Staging in an intercalation compound, with V₃, V₄, V₅, V₆, V₇ and μ

Each gallery of an infinite layered host is empty or full, n = 0 or 1, and full galleries must be at least 3 apart. The energy is the sum over i of w = V₃nᵢ₋₃nᵢ + V₄nᵢ₋₄nᵢ + V₅nᵢ₋₅nᵢ + V₆nᵢ₋₆nᵢ + V₇nᵢ₋₇nᵢ − μnᵢ. Bound the least energy per gallery, E₀, over all sequences, for (V₃, V₄, V₅, V₆, V₇, μ) = (1, 2, 1, 2, 1, 2), (−1, 1, 5, −2, −4, 6) and (2, 2, 2, 2, 2, 5).

A sequence is a walk v → v′ on 19 states, the last seven symbols, and w(x) is the cost of appending x, with × if that is forbidden. For any function u, u(v′) − u(v) telescopes, so E₀ ≥ min [w + u(v′) − u(v)] over all steps. Any cycle's mean cost is an upper bound, and the best u reaches the minimum mean cycle.

For (1, 2, 1, 2, 1, 2), no step is cheaper than appending 1 to 0000000, so E₀ ≥ −2. Howard's policy iteration chooses one step p from each state, at first the cheapest. It keeps the best cycle, reroutes the states that miss it, and solves u(v) = w − (cycle mean) + u(v′) along p. The next round takes the steps of least w + u(v′). The table gives each round's p, after rerouting, and its u.

v | w(0) | w(1) | p₁ | u₁ | p₂ | u₂ | p₃ | u₃
0000000 | 0 | −2 | 1 | −5/4 | 1 | −5/4 | 1 | 0
0000001 | 0 | × | 0 | 1/2 | 0 | 1/2 | 0 | 19/11
0000010 | 0 | × | 0 | 1/4 | 0 | 1/4 | 0 | 16/11
0000100 | 0 | −1 | 1 | 0 | 1 | 0 | 1 | 13/11
0001000 | 0 | 0 | 0 | 0 | 0 | 0 | 0 | 12/11
0001001 | 0 | × | 0 | 3/4 | 0 | 3/4 | 0 | 21/11
0010000 | 0 | −1 | 1 | −1/4 | 1 | −1/4 | 0 | 9/11
0010001 | 0 | × | 0 | 3/4 | 0 | 3/4 | 0 | 21/11
0010010 | 0 | × | 0 | 1/2 | 0 | 1/2 | 0 | 18/11
0100000 | 0 | 0 | 0 | 0 | 0 | −3/4 | 0 | 6/11
0100001 | 0 | × | 0 | 1/2 | 0 | 1/2 | 0 | 19/11
0100010 | 0 | × | 0 | 1/2 | 0 | 1/2 | 0 | 18/11
0100100 | 0 | 1 | 0 | 1/4 | 0 | 1/4 | 0 | 15/11
1000000 | 0 | −1 | 1 | −1/4 | 0 | −1 | 0 | 3/11
1000001 | 0 | × | 0 | 1/2 | 0 | 1/2 | 0 | 19/11
1000010 | 0 | × | 0 | 1/4 | 0 | 1/4 | 0 | 16/11
1000100 | 0 | 0 | 0 | 1/4 | 0 | 1/4 | 0 | 15/11
1001000 | 0 | 1 | 0 | 0 | 0 | 0 | 0 | 12/11
1001001 | 0 | × | 0 | 3/4 | 0 | 3/4 | 0 | 21/11

Gaps are relative to the full range of the energy per gallery, from the minimum to the maximum mean cycle, 20/33.
Round 1: repeating (10000100) gives E₀ ≤ −1/4. The worst step, 1000000 → 0000000, gives E₀ ≥ −5/4 + 1/4 = −1, a gap of 124%.
Round 2: repeating (10000100) gives E₀ ≤ −1/4. The worst step, 0010000 → 0100000, gives E₀ ≥ −3/4 + 1/4 = −1/2, a gap of 41%.
Round 3: repeating (10010000000) gives E₀ ≤ −3/11. Take u = u₃. Then no excess Δ = w + u(v′) − u(v) + 3/11 is negative:

v | u | Δ(0) | Δ(1)
0000000 | 0 | 3/11 | 0
0000001 | 19/11 | 0 | ×
0000010 | 16/11 | 0 | ×
0000100 | 13/11 | 2/11 | 0
0001000 | 12/11 | 0 | 12/11
0001001 | 21/11 | 0 | ×
0010000 | 9/11 | 0 | 2/11
0010001 | 21/11 | 0 | ×
0010010 | 18/11 | 0 | ×
0100000 | 6/11 | 0 | 16/11
0100001 | 19/11 | 0 | ×
0100010 | 18/11 | 0 | ×
0100100 | 15/11 | 0 | 20/11
1000000 | 3/11 | 0 | 8/11
1000001 | 19/11 | 0 | ×
1000010 | 16/11 | 0 | ×
1000100 | 15/11 | 0 | 9/11
1001000 | 12/11 | 0 | 23/11
1001001 | 21/11 | 0 | ×

Δ vanishes along 0001001 → 0010010 → 0100100 → 1001000 → 0010000 → 0100000 → 1000000 → 0000000 → 0000001 → 0000010 → 0000100 → 0001001, which repeats (00000001001), with spacings 8 and 3, so E₀ = (V₃ − 2μ)/11 = −3/11. No other cycle ties. A cheapest fault, …(00000001001) 00001001 (00000001001)…, pays 2/11 on 0010000 → 0100001. Now vary μ alone. As E₀ is concave, certificates at the crossings and limits (not shown) prove the whole table.

a ground state | E₀ | range
(0) | 0 | μ ≤ 0
(00000001) | −μ/8 | 0 ≤ μ ≤ 8/5
(00000001001) | (1 − 2μ)/11 | 8/5 ≤ μ ≤ 7/3
(00001001) | (1 − μ)/4 | 7/3 ≤ μ ≤ 9
(001) | (3 − μ)/3 | μ ≥ 9

For (−1, 1, 5, −2, −4, 6), no step is cheaper than appending 1 to 1000100, so E₀ ≥ −1 − 4 − 6 = −11.

v | w(0) | w(1) | p₁ | u₁ | p₂ | u₂
0000000 | 0 | −6 | 1 | 2 | 1 | 2
0000001 | 0 | × | 0 | 5 | 0 | 5
0000010 | 0 | × | 0 | 2 | 0 | 2
0000100 | 0 | −7 | 1 | −1 | 1 | −1
0001000 | 0 | −5 | 1 | −1 | 1 | −1
0001001 | 0 | × | 0 | 3 | 0 | 3
0010000 | 0 | −1 | 1 | 7 | 0 | 3
0010001 | 0 | × | 0 | 1 | 0 | 1
0010010 | 0 | × | 0 | 0 | 0 | 0
0100000 | 0 | −8 | 1 | 0 | 1 | 0
0100001 | 0 | × | 0 | 5 | 0 | 5
0100010 | 0 | × | 0 | −2 | 0 | −2
0100100 | 0 | −9 | 1 | −3 | 1 | −3
1000000 | 0 | −10 | 1 | −2 | 1 | −2
1000001 | 0 | × | 0 | 5 | 0 | 5
1000010 | 0 | × | 0 | 2 | 0 | 2
1000100 | 0 | −11 | 1 | −5 | 1 | −5
1001000 | 0 | −9 | 1 | −5 | 1 | −5
1001001 | 0 | × | 0 | 3 | 0 | 3

Gaps are relative to the full range, 3.
Round 1: repeating (010) gives E₀ ≤ −3. The worst step, 0010000 → 0100000, gives E₀ ≥ −7, a gap of 133%.
Round 2: repeating (010) gives E₀ ≤ −3. Take u = u₂. Then no excess Δ = w + u(v′) − u(v) + 3 is negative:

v | u | Δ(0) | Δ(1)
0000000 | 2 | 3 | 0
0000001 | 5 | 0 | ×
0000010 | 2 | 0 | ×
0000100 | −1 | 3 | 0
0001000 | −1 | 7 | 0
0001001 | 3 | 0 | ×
0010000 | 3 | 0 | 4
0010001 | 1 | 0 | ×
0010010 | 0 | 0 | ×
0100000 | 0 | 1 | 0
0100001 | 5 | 0 | ×
0100010 | −2 | 0 | ×
0100100 | −3 | 1 | 0
1000000 | −2 | 7 | 0
1000001 | 5 | 0 | ×
1000010 | 2 | 0 | ×
1000100 | −5 | 7 | 0
1001000 | −5 | 11 | 0
1001001 | 3 | 0 | ×

Δ vanishes along 1001001 → 0010010 → 0100100 → 1001001, which repeats (001), which is stage 3, so E₀ = (V₃ + V₆ − μ)/3 = −3. No other cycle ties. A cheapest fault, …(001) 0001001001 (001)…, pays 1 on 0100100 → 1001000. Now vary V₄ alone.

a ground state | E₀ | range
(0001) | (V₄ − 6)/4 | V₄ ≤ −14
(0001001) | (V₄ − 21)/7 | −14 ≤ V₄ ≤ 0
(001) | −3 | V₄ ≥ 0

For (2, 2, 2, 2, 2, 5), no step is cheaper than appending 1 to 0000000, so E₀ ≥ −5.

v | w(0) | w(1) | p₁ | u₁ | p₂ | u₂ | p₃ | u₃
0000000 | 0 | −5 | 1 | −19/3 | 1 | −19/3 | 1 | −2
0000001 | 0 | × | 0 | −5/3 | 0 | −5/3 | 0 | 9/4
0000010 | 0 | × | 0 | −2 | 0 | −2 | 0 | 3/2
0000100 | 0 | −3 | 1 | −7/3 | 1 | −7/3 | 0 | 3/4
0001000 | 0 | −3 | 1 | −7/3 | 0 | −4 | 1 | 0
0001001 | 0 | × | 0 | 1/3 | 0 | 1/3 | 0 | 3
0010000 | 0 | −3 | 1 | −13/3 | 1 | −13/3 | 1 | 0
0010001 | 0 | × | 0 | 1/3 | 0 | −3 | 0 | 9/4
0010010 | 0 | × | 0 | 0 | 0 | 0 | 0 | 9/4
0100000 | 0 | −3 | 1 | −13/3 | 1 | −13/3 | 0 | −1/2
0100001 | 0 | × | 0 | −5/3 | 0 | −5/3 | 0 | 9/4
0100010 | 0 | × | 0 | 0 | 0 | −10/3 | 0 | 3/2
0100100 | 0 | −1 | 1 | −1/3 | 1 | −1/3 | 0 | 3/2
1000000 | 0 | −3 | 1 | −13/3 | 0 | −6 | 0 | −5/4
1000001 | 0 | × | 0 | −5/3 | 0 | −5/3 | 0 | 9/4
1000010 | 0 | × | 0 | −2 | 0 | −2 | 0 | 3/2
1000100 | 0 | −1 | 1 | −1/3 | 0 | −11/3 | 0 | 3/4
1001000 | 0 | −1 | 1 | −1/3 | 0 | −4 | 0 | 3/4
1001001 | 0 | × | 0 | 1/3 | 0 | 1/3 | 0 | 3

Gaps are relative to the full range, 3/4.
Round 1: repeating (010) gives E₀ ≤ −1/3. The worst step, 1001000 → 0010000, gives E₀ ≥ −13/3 + 1/3 = −4, a gap of 489%.
Round 2: repeating (010) gives E₀ ≤ −1/3. The worst step, 0100100 → 1001000, gives E₀ ≥ −4 + 1/3 = −11/3, a gap of 444%.
Round 3: repeating (1000) gives E₀ ≤ −3/4. Take u = u₃. Then no excess Δ = w + u(v′) − u(v) + 3/4 is negative:

v | u | Δ(0) | Δ(1)
0000000 | −2 | 3/4 | 0
0000001 | 9/4 | 0 | ×
0000010 | 3/2 | 0 | ×
0000100 | 3/4 | 0 | 0
0001000 | 0 | 3/4 | 0
0001001 | 3 | 0 | ×
0010000 | 0 | 1/4 | 0
0010001 | 9/4 | 0 | ×
0010010 | 9/4 | 0 | ×
0100000 | −1/2 | 0 | 1/2
0100001 | 9/4 | 0 | ×
0100010 | 3/2 | 0 | ×
0100100 | 3/2 | 0 | 5/4
1000000 | −5/4 | 0 | 5/4
1000001 | 9/4 | 0 | ×
1000010 | 3/2 | 0 | ×
1000100 | 3/4 | 0 | 2
1001000 | 3/4 | 0 | 5/4
1001001 | 3 | 0 | ×

Δ vanishes along 0010001 → 0100010 → 1000100 → 0001000 → 0010001, which repeats (0001), which is stage 4, so E₀ = (V₄ − μ)/4 = −3/4. The only other such cycle, (00001001), shares no state with it, so there is no residual entropy. Now vary μ alone.

a ground state | E₀ | range
(0) | 0 | μ ≤ 0
(00000001) | −μ/8 | 0 ≤ μ ≤ 16/5
(00000001001) | (2 − 2μ)/11 | 16/5 ≤ μ ≤ 14/3
(0001) | (2 − μ)/4 | 14/3 ≤ μ ≤ 10
(001) | (4 − μ)/3 | μ ≥ 10